Twelve impenetrable particles of unequal masses

Point particles of masses 1, 1, 2, 4, 1, 4, 2, 1, 1, 4, 2 and 2 keep that order in a hard box of length 1. H = −Σ(1/mᵢ)∂ᵢ², and ψ vanishes at every contact, so this is a billiard in a 12-simplex. Bound its ground energy E, in units of π².

Bounds are rounded outwards (lower ones down, upper ones up). Percentages come from the printed bounds.

Equal masses m are free fermions with E = 650/m, and adding mass lowers E, so 325/2 ≤ E ≤ 650.

Let s₀, …, s₁₂ be the gaps. Their product φ is positive, and its local energy Hφ/φ, whose minimum is a lower bound (Barta), is 2/(s₀s₁) + 2/(s₁s₂) + 1/(s₂s₃) + 1/(2s₃s₄) + 2/(s₄s₅) + 1/(2s₅s₆) + 1/(s₆s₇) + 2/(s₇s₈) + 2/(s₈s₉) + 1/(2s₉s₁₀) + 1/(s₁₀s₁₁) + 1/(s₁₁s₁₂). Apply AM–GM with the weights (8, 6, 5, 3, 8, 3, 5, 6, 7, 3, 5, 6)/65. The resulting monomial is least at s = (8, 14, 11, 8, 11, 11, 8, 11, 13, 10, 8, 11, 6)/130, so π²E ≥ 8×65³/(6¹⁸·7⁷·8⁴⁸·10²⁵·11⁵⁵·12¹⁵·13¹³·14¹⁴)^(1/65), or E ≥ 245.2.

Dropping the kinetic energy of every (k + 1)-th particle turns it into a wall that may stand anywhere. A block between walls costs e/length², and by Hölder the blocks together cost at least (Σ∛e)³. Unequal blocks are triangles and tetrahedra, certified by finite elements. Their e and all cube roots are rounded down.

k | frozen particles | blocks' masses and e | cost
1 | 1, 3, 5, 7, 9, 11 | (1) 1; (4) 1/4; (4) 1/4; (1) 1; (4) 1/4; (2) 1/2 | (1 + 0.629 + 0.629 + 1 + 0.629 + 0.793)³ ≥ 102.5
1 | 2, 4, 6, 8, 10, 12 | (1) 1; (2) 1/2; (1) 1; (2) 1/2; (1) 1; (2) 1/2 | (1 + 0.793 + 1 + 0.793 + 1 + 0.793)³ ≥ 155.6
2 | 1, 4, 7, 10 | (1, 2) 3.643; (1, 4) 2.812; (1, 1) 5; (2, 2) 5/2 | (1.538 + 1.411 + 1.709 + 1.357)³ ≥ 217.6
2 | 2, 5, 8, 11 | (1) 1; (2, 4) 1.821; (4, 2) 1.821; (1, 4) 2.812; (2) 1/2 | (1 + 1.221 + 1.221 + 1.411 + 0.793)³ ≥ 179.9
2 | 3, 6, 9, 12 | (1, 1) 5; (4, 1) 2.812; (2, 1) 3.643; (4, 2) 1.821 | (1.709 + 1.411 + 1.538 + 1.221)³ ≥ 203.1
3 | 1, 5, 9 | (1, 2, 4) 7.518; (4, 2, 1) 7.518; (4, 2, 2) 5.629 | (1.958 + 1.958 + 1.778)³ ≥ 184.6
3 | 2, 6, 10 | (1) 1; (2, 4, 1) 7.895; (2, 1, 1) 11.25; (2, 2) 5/2 | (1 + 1.991 + 2.240 + 1.357)³ ≥ 285.9
3 | 3, 7, 11 | (1, 1) 5; (4, 1, 4) 6.027; (1, 1, 4) 9.474; (2) 1/2 | (1.709 + 1.819 + 2.115 + 0.793)³ ≥ 266.5
3 | 4, 8, 12 | (1, 1, 2) 11.25; (1, 4, 2) 7.895; (1, 4, 2) 7.895 | (2.240 + 1.991 + 1.991)³ ≥ 240.8

Each particle moves in k of its k + 1 rows, so E ≥ 102.5 + 155.6 ≥ 258.1, E ≥ (217.6 + 179.9 + 203.1)/2 ≥ 300.3 and E ≥ (184.6 + 285.9 + 266.5 + 240.8)/3 ≥ 325.9. From above, try Πsᵃ, with a power a for each gap.

gap | adjacent Σ1/m | a | Σ(1/m)/(2a − 1) | mean s
s₀ | 1 | 3/2 | 1/2 | 4/51 = 0.078
s₁ | 1 + 1 = 2 | 7/4 | 4/5 | 4.5/51 = 0.088
s₂ | 1 + 1/2 = 3/2 | 3/2 | 3/4 | 4/51 = 0.078
s₃ | 1/2 + 1/4 = 3/4 | 5/4 | 1/2 | 3.5/51 = 0.069
s₄ | 1/4 + 1 = 5/4 | 3/2 | 5/8 | 4/51 = 0.078
s₅ | 1 + 1/4 = 5/4 | 3/2 | 5/8 | 4/51 = 0.078
s₆ | 1/4 + 1/2 = 3/4 | 5/4 | 1/2 | 3.5/51 = 0.069
s₇ | 1/2 + 1 = 3/2 | 3/2 | 3/4 | 4/51 = 0.078
s₈ | 1 + 1 = 2 | 7/4 | 4/5 | 4.5/51 = 0.088
s₉ | 1 + 1/4 = 5/4 | 3/2 | 5/8 | 4/51 = 0.078
s₁₀ | 1/4 + 1/2 = 3/4 | 5/4 | 1/2 | 3.5/51 = 0.069
s₁₁ | 1/2 + 1/2 = 1 | 3/2 | 1/2 | 4/51 = 0.078
s₁₂ | 1/2 | 5/4 | 1/3 | 3.5/51 = 0.069

With Σ(2a + 1) = 51 and the fourth column's sum, Dirichlet's integral gives π²E ≤ 50×49×(937/120)/4. A polynomial factor improves on it:

degree | terms | E ≤ | excess over 325.9 | time
0 | 1 | 484.6 | 49% | 9 ms
1 | 13 | 477.6 | 47% | 10 ms
2 | 91 | 443.2 | 36% | 30 ms
3 | 455 | 433.1 | 33% | 0.6 s

So 325.9 ≤ E ≤ 433.1, where the lower bound is that of k = 3. The last trial state has the mean gaps (0.074, 0.092, 0.084, 0.067, 0.079, 0.079, 0.068, 0.084, 0.093, 0.080, 0.067, 0.074, 0.059).